Lower bounds from smaller clusters, for charges (−1, −1, −1, +3, −1) of masses (3, 3, 1.5, 1, 1) in a plane

Five point charges move in a continuous plane, with H = Σ pᵢ²/2mᵢ + Σᵢ<ⱼ qᵢqⱼ/rᵢⱼ and ħ = 1. Particles 1 to 5 have charges −1, −1, −1, +3, −1 and masses 3, 3, 1.5, 1, 1. E is the bottom of the spectrum, at zero total momentum, with identical particles symmetric in space. Labels such as 14 name groups of particles. Bound E by splitting H.

Bounds are rounded outwards (lower ones down, upper ones up), with each ν in the sums over pairs rounded down. Gaps, and percentages of them, come from the printed numbers.

If H is split into pieces, E is at least the sum of their ground energies. An attraction −g/r with kinetic energy νk²/2, where the momentum k is conjugate to the separation, has the ground energy −2g²/ν. An isolated pair has ν = 1/mᵢ + 1/mⱼ:
attracting pairs | g | ν | energy alone
14, 24 | 3 | 4/3 | −13.5
34 | 3 | 5/3 | −10.8
45 | 3 | 2 | −9

Drop the repulsions (12, 13, 15, 23, 25, 35) and divide each particle's kinetic energy equally among its attractions. Rounded down, the pairs get ν₁₄ = ν₂₄ = 7/12; ν₃₄ = 11/12; ν₄₅ = 1.25, so E ≥ −2[2 × 9/(7/12) + 9/(11/12) + 9/1.25] ≥ −95.751. Better, particle 4 gives 0.45 to 14, 0.44 to 24 and 0.11 to 34. Then ν₁₄ = 0.7833; ν₂₄ = 0.7733; ν₃₄ = 0.7766; ν₄₅ = 1, and E ≥ −2[9/0.7833 + 9/0.7733 + 9/0.7766 + 9/1] ≥ −87.435.

At zero total momentum p₁ can be eliminated, and any combination Σcₙpₙ with cⱼ − cᵢ = 1 (and c₁ = 0) is conjugate to the separation of i and j. A semidefinite program picks
k₁₄ = 0.576p₂ + 0.577p₃ + p₄ + 0.568p₅, ν₁₄ = 1.004
k₂₄ = −0.576p₂ + 0.002p₃ + 0.424p₄ − 0.008p₅, ν₂₄ = 1.004
k₃₄ = −0.728p₃ + 0.272p₄ − 0.005p₅, ν₃₄ = 1.252
k₄₅ = −0.001p₃ − 0.187p₄ + 0.813p₅, ν₄₅ = 1.525
To three decimals, Σνk² is 0.666p₂² + 0.998p₃² + 1.33p₄² + 1.332p₅² + 0.665p₂·p₃ + 0.666p₂·p₄ + 0.666p₂·p₅ + 0.665p₃·p₄ + 0.665p₃·p₅ + 0.667p₄·p₅, and twice the kinetic energy is 0.667p₂² + p₃² + 1.333p₄² + 1.333p₅² + 0.667p₂·p₃ + 0.667p₂·p₄ + 0.667p₂·p₅ + 0.667p₃·p₄ + 0.667p₃·p₅ + 0.667p₄·p₅. Unrounded, the latter minus the former is positive semidefinite. So E ≥ −2[2 × 9/1.004 + 9/1.252 + 9/1.525] ≥ −62.037.

A triple can also keep part of a repulsion. Each takes a positive part of the kinetic form, which fixes its three ν (rounded here, with their shares of the isolated values; the rest of each is spent in triples that lack that pair). Its energy is at least inf (hφ)/φ for its Hamiltonian h and any φ > 0 (Barta). Here log φ is a polynomial of 255 terms in compactified distances, and Bernstein expansions verify the infimum. With optimized shares:
124: potential −1.41/r₁₄ − 1.41/r₂₄ + 1/r₁₂, with ν₁₄ = 0.5956 (45%), ν₂₄ = 0.5956 (45%), ν₁₂ = 0.1642 (25%). Its pair 14 alone would have −6.676, and the triple is above −9.5731.
134 (and likewise 234): potential −0.93/r₁₄ − 1.14/r₃₄ + 1/r₁₃, with ν₁₄ = 0.3701 (28%), ν₃₄ = 0.5583 (33%), ν₁₃ = 0.1928 (19%). Its pair 14 alone would have −4.674, and the triple is above −5.6336.
145 (and likewise 245): potential −0.66/r₁₄ − 1.065/r₄₅ + 1/r₁₅, with ν₁₄ = 0.2587 (19%), ν₄₅ = 0.6187 (31%), ν₁₅ = 0.2498 (19%). Its pair 45 alone would have −3.666, and the triple is above −3.7891.
345: potential −0.72/r₃₄ − 0.87/r₄₅ + 1/r₃₅, with ν₃₄ = 0.3558 (21%), ν₄₅ = 0.5124 (26%), ν₃₅ = 0.2650 (16%). Its pair 45 alone would have −2.954, and the triple is above −3.0083.
So E ≥ −9.5731 − 2 × 5.6336 − 2 × 3.7891 − 3.0083 ≥ −31.427.

From above, 300 correlated Gaussians give E ≤ −27.935, in ball arithmetic. Relative to that energy:
pieces | E ≥ | gap | seconds
pairs, equal shares | −95.751 | 243% | –
pairs, tuned shares | −87.435 | 213% | –
pairs, mixed momenta | −62.037 | 122% | 0.02
triples | −31.427 | 13% | 220
Thus −31.427 ≤ E ≤ −27.935, from the row for triples. Triples close 90% of the gap that pairs leave.

The rest is uncertified. The triples' own trial energies add up to −31.001, so up to about 12% of their gap comes from bounding them, and the rest from the splitting. With the repulsions dropped, the best triples would give about −60.2. In the Gaussian state the repulsion is 5.37 (12), 7.72 (13, 23), 4.00 (15, 25) and 1.64 (35), or 55% of the pairs' gap of 34.102. Each triple's mean in that state exceeds its bound. The last column is the loss, relative to |E|, of the best splitting without that triple and its copies.
triple | mean | excess, over all copies | loss without it
124 | −8.9307 | 0.6424 | 22%
134 (×2) | −4.9885 | 1.2902 | 34%
145 (×2) | −3.2667 | 1.0448 | 25%
345 | −2.4940 | 0.5143 | 7.5%

The relaxations' optimal ⟨1/r⟩, beside the Gaussian state's:
pairs | coupling | pairs' optimum | triples' optimum | Gaussians
12 | +1 | dropped | 4.4 | 5.37
13, 23 | +1 | dropped | 3.1 | 3.86
14, 24 | −3 | 12.0 | 8.3 | 8.45
15, 25 | +1 | dropped | 2.2 | 2.00
34 | −3 | 9.58 | 5.7 | 5.47
35 | +1 | dropped | 1.6 | 1.64
45 | −3 | 7.87 | 3.9 | 2.49